Local energies of the spin-1 XYZ chain with single-ion anisotropy

Each site n ∈ ℤ has a spin Sₙ of length 1 (ħ = 1), and

H = Σₙ [−SˣₙSˣₙ₊₁ − 0.5 SʸₙSʸₙ₊₁ − 2 SᶻₙSᶻₙ₊₁ + (Sᶻₙ)²].

Bound the ground-state energy per site, e, by Barta's inequality with Jastrow functions.

Bounds are rounded outwards (lower ones down, upper ones and ⟨H⟩ up), but values after ≈ are rounded to the nearest. Gaps come from the printed bounds.

No off-diagonal element in the z basis is positive. The ground state is then nonnegative, so for any ψ > 0, e is an average of the local energy Hψ/ψ per site over configurations, and at least its minimum. For spins of length s and z component m, put ψ = φ Π √binomial(2s, s + m). A step from m to m ± 1 then contributes s ∓ m in place of a square root. In patterns, +, 0 and − are m = 1, 0 and −1.

For φ = 1 the local energy is −1.5 on the repeated pattern +, −1 on 0, −0.5 on +0, 1.5 on +− and −0.875 on ++00, and a search of all patterns finds nothing lower than −1.5.

For φ = Πₙ u^((Sᶻₙ)²), lowering Sᶻₙ and lowering Sᶻₙ₊₁ multiplies φ by u^(−2Sᶻₙ − 2Sᶻₙ₊₁ + 2); lowering Sᶻₙ and raising Sᶻₙ₊₁, by u^(−2Sᶻₙ + 2Sᶻₙ₊₁ + 2) (with the values before the move).

pattern | local energy | at u = 7/6
+ | −1 − 0.5u⁻² | −1.3673
0 | −u² | −1.3611
+0 | −0.5 | −0.5000
+− | 3 − 1.5u⁻² | 1.8980
+++0 | −0.75 − 0.25u⁻² | −0.9337

Each piece of the local energy depends on at most two consecutive spins, so a configuration is a path through overlapping words, and the lowest is a cycle. The table shows a few, including the lowest from a search of them all, the pattern +, so e ≥ −67/49 ≈ −1.3673. In units of 1/1764, the pieces that depend on a word's last spin and on none later add up to −2412 on ++, −1764 on +0, 3348 on +−, 0 on 0+, −2401 on 00, 0 on 0−, 3348 on −+, −1764 on −0, −2412 on −−. Each is at least −2412.

For φ = Πₙ u^((Sᶻₙ)²) v^(SᶻₙSᶻₙ₊₁), lowering Sᶻₙ and lowering Sᶻₙ₊₁ multiplies φ by u^(−2Sᶻₙ − 2Sᶻₙ₊₁ + 2) v^(−Sᶻₙ₋₁ − Sᶻₙ − Sᶻₙ₊₁ − Sᶻₙ₊₂ + 1); lowering Sᶻₙ and raising Sᶻₙ₊₁, by u^(−2Sᶻₙ + 2Sᶻₙ₊₁ + 2) v^(−Sᶻₙ₋₁ + Sᶻₙ − Sᶻₙ₊₁ + Sᶻₙ₊₂ − 1).

pattern | local energy | at u = 9/8, v = 3/2
+ | −1 − 0.5u⁻²v⁻³ | −1.1171
0 | −0.75u²v⁻¹ − 0.25u²v | −1.1074
+0 | 0.5 − 0.25v⁻¹ − 0.75v | −0.7917
+− | 3 − 1.5u⁻²v³ | −1.0000

With words of four spins, the search finds no cycle below the pattern +, so e ≥ −2443/2187 ≈ −1.1171.

For φ = Πₙ u^((Sᶻₙ)²) v^(SᶻₙSᶻₙ₊₁) w^(SᶻₙSᶻₙ₊₂), lowering Sᶻₙ and lowering Sᶻₙ₊₁ multiplies φ by u^(−2Sᶻₙ − 2Sᶻₙ₊₁ + 2) v^(−Sᶻₙ₋₁ − Sᶻₙ − Sᶻₙ₊₁ − Sᶻₙ₊₂ + 1) w^(−Sᶻₙ₋₂ − Sᶻₙ₋₁ − Sᶻₙ₊₂ − Sᶻₙ₊₃); lowering Sᶻₙ and raising Sᶻₙ₊₁, by u^(−2Sᶻₙ + 2Sᶻₙ₊₁ + 2) v^(−Sᶻₙ₋₁ + Sᶻₙ − Sᶻₙ₊₁ + Sᶻₙ₊₂ − 1) w^(−Sᶻₙ₋₂ + Sᶻₙ₋₁ − Sᶻₙ₊₂ + Sᶻₙ₊₃).

pattern | local energy | at u = 12/11, v = 7/4, w = 16/13
+ | −1 − 0.5u⁻²v⁻³w⁻⁴ | −1.0342
0 | −0.75u²v⁻¹ − 0.25u²v | −1.0307
+0 | 0.5 − 0.25v⁻¹w⁻² − 0.75vw⁻² | −0.4608
+− | 3 − 1.5u⁻²v³w⁻⁴ | 0.0561
+0− | 4/3 − 0.5(u⁻²vw² + w) − (1/6)v²w | −1.0240
++00 | −0.125(u⁻²v⁻¹ + v⁻¹w⁻²) − 0.375v⁻¹w² − 0.03125(u²v⁻¹w⁻⁴ + u²v³w⁴) − 0.1875u²v⁻¹ | −1.0259
++−+−−+− | 2 − 0.875u⁻²v − 0.375u⁻²v³ | −0.9754

With words of six spins, the search finds no cycle below the pattern +, so e ≥ −1.0342.

A matrix-product state of bond dimension 16 gives e ≤ −1.0190. Each row below optimizes one factor for every product of z components of its type and of even degree. The factors printed above were simplified, so a row of the same type can do better. A gap is the distance to −1.0190 as a fraction of that bound's depth below the infinite-temperature energy of 2/3.

products | factors | e ≥ | gap | some lowest patterns | ⟨H⟩ in ψ | time
one site | 1 | −1.367 | 21% | +, 0 | −0.398 | 0.01 s
pairs, distance ≤ 1 | 2 | −1.113 | 5.6% | +, 0, +− | −0.665 | 0.01 s
pairs, distance ≤ 2 | 3 | −1.034 | 0.89% | +, 0, +0− | −0.855 | 0.01 s
pairs, distance ≤ 3 | 4 | −1.0289 | 0.59% | +, 0, +− | −0.885 | 0.04 s
pairs, distance ≤ 4 | 5 | −1.0272 | 0.49% | +, 0, +++00 | not computed | 0.4 s
degree ≤ 4, distance ≤ 2 | 8 | −1.0273 | 0.49% | +, 0, ++− | −0.891 | 0.04 s
degree ≤ 4, distance ≤ 3 | 17 | −1.0224 | 0.20% | +, 0, − | −0.938 | 0.3 s

So local energies and that state give −1.0224 ≤ e ≤ −1.0190. The lower bound comes from the optimized factors of the row “degree ≤ 4, distance ≤ 3”, by a separate certificate that is not printed. For comparison, locally translation-invariant density matrices on four spins give e ≥ −1.0233 (0.05 s), a gap of 0.0043, which is 1.3 times wider than the 0.0034 of local energies.